Lehmann's bounds on two ¹Σ⁺ levels of LiHe₂H⁶⁺ (line with spacings R, 3R/2 and R, R = 1.25 bohr)

Two electrons move in the continuum around fixed nuclei: He(1), He(2), Li and H lie on a line in that order, with spacings R, 3R/2 and R, where R = 1.25. In atomic units Ĥ = h₁ + h₂ + 1/r₁₂, with h = −∇²/2 − 2/r_He(1) − 2/r_He(2) − 3/r_Li − 1/r_H. Energies omit the nuclear repulsion, 3/1.25 + 4/1.25 + 6/1.875 + 2/3.125 + 6/3.125 + 2/4.375 ≈ 11.817. The point group is C∞v, of whose rotations about the z axis only multiples of 45° are used to sort the states. In the sector ¹Σ⁺ (totally symmetric), the levels are E₀ ≤ E₁ ≤ …, with each multiplet counted once. Enclose the lowest few together.

Energy bounds are rounded outwards (lower ones and ρ down, upper ones up), and certified gaps are rounded up. The height above E₀ and its percentage come from the printed bounds.

The states of h below −2.07 are counted by the eigenvalues above 1 of its Birman–Schwinger kernel. Expanding that in 1540 Sturmians, with a bound on the rest, shows that eigenvalue number 16 is at most 0.964, so there are only 15: 7×σ + 3×π + δ. Gaussian orbitals |i⟩ approximate those, and 3×π + 6×σ more allow for correlation. Bounds on their residuals prove h ≥ Σ eᵢ|i⟩⟨i| − 2.07(1 − P), where P projects on all 27. These are the main ones used below, with their radius about the centre of charge, their mean inverse distance from each kind of centre (which shows where they sit) and their e:

orbital | √⟨r²⟩ | ⟨1/r_He(1)⟩ | ⟨1/r_He(2)⟩ | ⟨1/r_Li⟩ | ⟨1/r_H⟩ | e
1σ | 1.23 | 0.32 | 0.55 | 2.98 | 0.80 | −7.016
2σ | 1.34 | 1.11 | 1.89 | 0.52 | 0.31 | −5.595
3σ | 1.85 | 1.69 | 1.05 | 0.49 | 0.31 | −4.347
4σ | 2.19 | 0.37 | 0.52 | 0.92 | 1.32 | −3.481
5σ | 1.8 | 0.48 | 0.80 | 0.87 | 0.47 | −3.050

Without repulsion a configuration has its bare energy, the sum of its e. A state with an electron outside P is only known to lie above −7.016 − 2.07 = −9.086, a ceiling on every bound from these orbitals. Bazley's projection restores part of the repulsion: by Cauchy–Schwarz, 1/r₁₂ is at least the operator that is (Q r₁₂ Q)⁻¹ on a set Q of configurations and 0 elsewhere, so that replacement lowers every level.

Alone in Q, a configuration is lifted by 1/⟨r₁₂⟩, which is less than its true ⟨1/r₁₂⟩, while the others stay at their bare energies. The lowest few are:

sector | configuration | bare | ⟨r₁₂⟩ | bare + 1/⟨r₁₂⟩ | ⟨1/r₁₂⟩
¹Σ⁺ | (1σ)² | −7.016 − 7.016 = −14.032 | 0.7410 | −12.68 | 1.86
¹Σ⁺ | 1σ 2σ | −7.016 − 5.595 = −12.611 | 2.224 | −12.16 | 0.528
¹Σ⁺ | 1σ 3σ | −7.016 − 4.347 = −11.363 | 2.620 | −10.98 | 0.502
¹Σ⁺ | (2σ)² | −5.595 − 5.595 = −11.190 | 1.112 | −10.29 | 1.22
¹Σ⁺ | 1σ 4σ | −7.016 − 3.481 = −10.497 | 1.466 | −9.81 | 0.943
¹Σ⁺ | 1σ 5σ | −7.016 − 3.050 = −10.066 | 1.875 | −9.53 | 0.795
¹Σ⁺ | 2σ 3σ | −5.595 − 4.347 = −9.942 | 1.163 | −9.08 | 1.18

That projection supplies a ρ ≤ Eₙ. Take the lowest n Ritz functions ψ of K correlated Gaussians, with upper bounds λ and residuals r = (Ĥ − λ)ψ. If their matrix of (Ĥ − x)(Ĥ − ρ) has k negative eigenvalues, then at least k levels lie between x and ρ, so Eₙ₋ₖ > x. That is Lehmann's bound. Even with half its kinetic energy, h is certified to stay above −14. So with T the electrons' kinetic energy and any s > 0, Ĥ + c ≥ (T + s)/2 for c = 28 + s/2. Dividing the product by Ĥ + c gives a weighted bound, in which (ρ + c)μ takes the place of ‖r‖² when x is near λ, for a certified μ ≥ 2⟨r|(T + s)⁻¹|r⟩. For comparison, "one by one" estimates the gap from applying that to single functions from the top down, each taking as its ρ the better of the result for the level above and Bazley's bound on it.

¹Σ⁺ has 13·14/2 (σ⊗σ) + 6·7/2 (π⊗π) + 1·2/2 (δ⊗δ) = 113 configurations. With Q made from the lowest orbitals:

orbitals | size of Q | E₀ ≥ | E₁ ≥ | E₂ ≥
1 | 1 | −12.683 | −12.611 | −11.363
2 | 3 | −12.681 | −12.140 | −11.363
3 | 6 | −12.677 | −12.118 | −10.942
4 | 10 | −12.662 | −12.115 | −10.935
7 | 16 | −12.627 | −12.111 | −10.923
15 | 35 | −12.617 | −12.104 | −10.906
21 | 61 | −12.566 | −12.097 | −10.904
27 | 113 | −12.509 | −12.082 | −10.892

Take n = 2, ρ = −10.892, s = 5 and c = 30.5. In brackets is each Ritz value's gap to its weighted lower bound, with both rounded outwards:

K | λ₀ | λ₁ | seconds
8 | −12.287 (3.471) | −11.888 (2.464) | 0.2
16 | −12.359 (1.459) | −11.986 (0.920) | 0.5
32 | −12.384 (0.191) | −12.033 (0.319) | 1.3
64 | −12.390 (0.031) | −12.040 (0.055) | 3.4
128 | −12.3912 (0.0039) | −12.0420 (0.0071) | 13
256 | −12.39139 (0.00035) | −12.04221 (0.00070) | 43

At K = 256, the certified gaps compare with the estimates from the matrix's diagonal alone:

level | ‖r‖²/(ρ − λ) | unweighted gap | μ(ρ + c)/(ρ − λ) | weighted gap | one by one
E₀ | 0.647/1.49939 ≈ 0.43 | 0.44 | 2.65×10⁻⁵·19.608/1.49939 ≈ 0.00035 | 0.00035 | 0.0014
E₁ | 0.767/1.15021 ≈ 0.67 | 0.67 | 4.04×10⁻⁵·19.608/1.15021 ≈ 0.00069 | 0.00070 | 0.00069

level | leading configurations (uncertified) | best enclosure | height above E₀
E₀ | (1σ)² 77%, 1σ 2σ 21% | [−12.39174, −12.39139] | —
E₁ | 1σ 2σ 76%, (1σ)² 19% | [−12.04291, −12.04221] | [0.34848, 0.34953] (±0.15%)